Adsorption–desorption dynamics of a lattice gas with excluded distances

Each site of an infinite chain is empty (0) or holds a particle (1). There may be no pair of particles at distance 3. A configuration's weight has a factor 3 for each pair of particles at distance 1 and 2 for each pair of particles at distance 2. A particle leaves at rate 1, and an empty site fills at the rate new weight/old weight. Bound the generator's gap Δ in equilibrium.

All bounds are rounded outwards (lower ones down, upper ones up). The factor after “at least” comes from the printed bounds, and is rounded down.

Minus the generator is H = Σhᵢ, where hᵢ flips site i (the dot), and is a projector times the sum g of its two rates:
context | 0 → 1 | 1 → 0 | g
000·000 | 1 | 1 | 2
000·010 010·000 | 2 | 1 | 3
000·100 001·000 | 3 | 1 | 4
000·110 011·000 | 6 | 1 | 7
001·100 | 9 | 1 | 10
010·010 | 4 | 1 | 5
Elsewhere its value is forced.
The moves connect all fillings of 4 or more sites, so only constants are invariant.

Path coupling gives Δ ≥ κ if a one-site difference between two copies always heals faster, by κ, than it spreads. It spreads to a neighbour at the difference of that neighbour's two flip rates. The worst contexts, one for each net rate:
context | healing rate | spreading rates at offsets −3,−2,−1,1,2,3 | net
001000·000110 | 2 | 3, 2, 0, 0, 0, 6 | −9
011000·000110 | 2 | 6, 0, 0, 0, 0, 6 | −10
000010·000100 | 3 | 3, 0, 6, 0, 2, 3 | −11
000010·000110 | 3 | 3, 0, 6, 0, 0, 6 | −12
001010·010100 | 5 | 9, 0, 0, 0, 0, 9 | −13
So it fails.

On 2 free sites (in parentheses) between fixed ones, the nonzero blocks of H are
000(00,01,10,11)000: [[2,−1,−1,0], [−1,4,0,−3], [−1,0,4,−3], [0,−1,−1,2]], eigenvalues 0, 2, 4, 6
000(00,10)001 (and 1 more with this spectrum): [[1,−1], [−1,1]], eigenvalues 0, 2
000(00,01)010 (and 5 more with this spectrum): [[2,−2], [−1,1]], eigenvalues 0, 3
000(00,01,10,11)100 (and 1 more with this spectrum): [[5,−3,−2,0], [−1,7,0,−6], [−1,0,10,−9], [0,−1,−1,2]], characteristic polynomial x(x − 8)(x² − 16x + 51), eigenvalues 0, 8 − √13, 8, 8 + √13
000(00,01)110 (and 3 more with this spectrum): [[6,−6], [−1,1]], eigenvalues 0, 7
001(00,10)001 (and 1 more with this spectrum): [[3,−3], [−1,1]], eigenvalues 0, 4
001(00,01)010 (and 3 more with this spectrum): [[4,−4], [−1,1]], eigenvalues 0, 5

On 3 free sites, the slowest blocks of H are
000(000,001,010,011,100,101,110,111)000: [[3,−1,−1,0,−1,0,0,0], [−1,6,0,−3,0,−2,0,0], [−1,0,7,−3,0,0,−3,0], [0,−1,−1,8,0,0,0,−6], [−1,0,0,0,6,−2,−3,0], [0,−1,0,0,−1,11,0,−9], [0,0,−1,0,−1,0,8,−6], [0,0,0,−1,0,−1,−1,3]], characteristic polynomial x(x − 5)(x − 6)²(x − 9)(x³ − 26x² + 193x − 320), eigenvalues 0, 2.32, 5, 6 (×2), 9, …
000(000,010,100,110)001 (and 1 more with this spectrum): [[2,−1,−1,0], [−1,4,0,−3], [−1,0,4,−3], [0,−1,−1,2]], eigenvalues 0, 2, 4, 6
000(000,001,100,101)010 (and 1 more with this spectrum): [[3,−2,−1,0], [−1,3,0,−2], [−1,0,5,−4], [0,−1,−1,2]], characteristic polynomial x(x − 4)(x² − 9x + 16), eigenvalues 0, (9 − √17)/2, 4, (9 + √17)/2
000(000,100)011 (and 2 more with this spectrum): [[1,−1], [−1,1]], eigenvalues 0, 2
000(000,010)101 (and 7 more with this spectrum): [[2,−2], [−1,1]], eigenvalues 0, 3

The transfer matrix on 000, 001, 010, 011, 100, 101, 110, 111 is [[1,1,0,0,0,0,0,0], [0,0,1,3,0,0,0,0], [0,0,0,0,1,2,0,0], [0,0,0,0,0,0,1,6], [1,0,0,0,0,0,0,0], [0,0,1,0,0,0,0,0], [0,0,0,0,1,0,0,0], [0,0,0,0,0,0,1,0]]. From (x − 2)(x⁷ + x⁶ + 2x⁴ + 3x³ + 3x² − 12x − 18) = 0 its top eigenvalue is 2, with left vector (4, 2, 2, 3, 4, 2, 6, 9) and right (8, 8, 4, 4, 4, 2, 2, 1). So P(0000) = 16/109, P(0001) = 16/109, P(0010) = 4/109, P(0011) = 12/109, P(0100) = 4/109, P(0101) = 4/109, P(0110) = 3/109, P(0111) = 9/109, P(1000) = 16/109, P(1010) = 4/109, P(1100) = 12/109, P(1110) = 9/109.

Upper bounds. A test function Σₓe^(ikx)uₓ gives Δ ≤ f/S, its Dirichlet form over its variance, per site. Below, [w] is 1 where the string w occurs and 0 elsewhere. For u = [0] at k = π/3, f sums probability × rate × |change|² over one direction of each move that contributes: (1→0) 41/109 × 1 × 1. S is the Fourier sum of the covariances at all distances, and both come from unrounded values. The best few distinct bounds from each length of string, with k the best multiple of π/2 or π/3 for each u:
u | mean | covariance at distance 0, 1, … | k | S | f | Δ ≤
[0] | 68/109 | 0.235, 608/11881, −264/11881 | π/3 | 1.11 | 41/109 | 0.339
[00] | 48/109 | 0.246, 0.0997, −560/11881 | π/3 | 1.158 | 48/109 | 0.381
[11] | 21/109 | 0.156, 540/11881, −441/11881 | π/3 | 0.600 | 51/109 | 0.780
[000] | 32/109 | 0.207, 720/11881, −152/11881 | π/3 | 0.6134 | 46/109 | 0.688
[001] | 16/109 | 0.125, −256/11881, −256/11881 | π/3 | 0.333 | 22/109 | 0.607
[0001] | 16/109 | 0.125, −256/11881, −256/11881, −256/11881 | π/3 | 0.333 | 22/109 | 0.607
Optimizing u on 4, 5, 6, 7, 9 sites (4, 6, 9, 18, 50 parameters, 0.07 s) gives Δ ≤ 0.276, 0.271, 0.270, 0.214, 0.212 at k = 5π/16.

Lower bounds. Let εₘ be the least nonzero level of m consecutive terms with the worst fixed boundary. Terms more than 3 apart commute, so their products are ≥ 0, and ‖h‖ ≤ 10. Squaring the block and adding its translates, as Knabe did, then gives Δ ≥ (mεₘ − 3² × 10)/(m − 3), which no length below makes positive. More flexibly, a semidefinite program makes Σᵢⱼhᵢhⱼ/(m − |i − j|) − γΣhᵢ/m + Y⊗1 − 1⊗Y ≥ 0 on the block, where Y acts on the excited states of m − 1 terms, within each class of strings that they connect. Over all translates Y cancels and only distant products are missing, so H² ≥ γH and Δ ≥ γ.
m | largest matrix | εₘ ≥ | that boundary | unknowns in Y | γ | seconds
4 | 12 | 0.9912 | 000…010 | 109 | fails (≈ −4.1) | 0.07
5 | 18 | 0.6804 | 001…100 | 341 | fails (≈ −3.7) | 0.1
6 | 27 | 0.5827 | 000…000 | 974 | fails (≈ −3.3) | 0.5
7 | 45 | 0.5827 | 000…001 | 2660 | fails (≈ −0.30) | 4
8 | 75 | 0.5306 | 000…000 | – | not run | 0.1
9 | 125 | 0.4914 | 000…000 | – | not run | 0.2

So Δ ≤ 0.212, and none of these lower bounds is positive. The level ε₉ exceeds Δ by a factor of at least 2.3.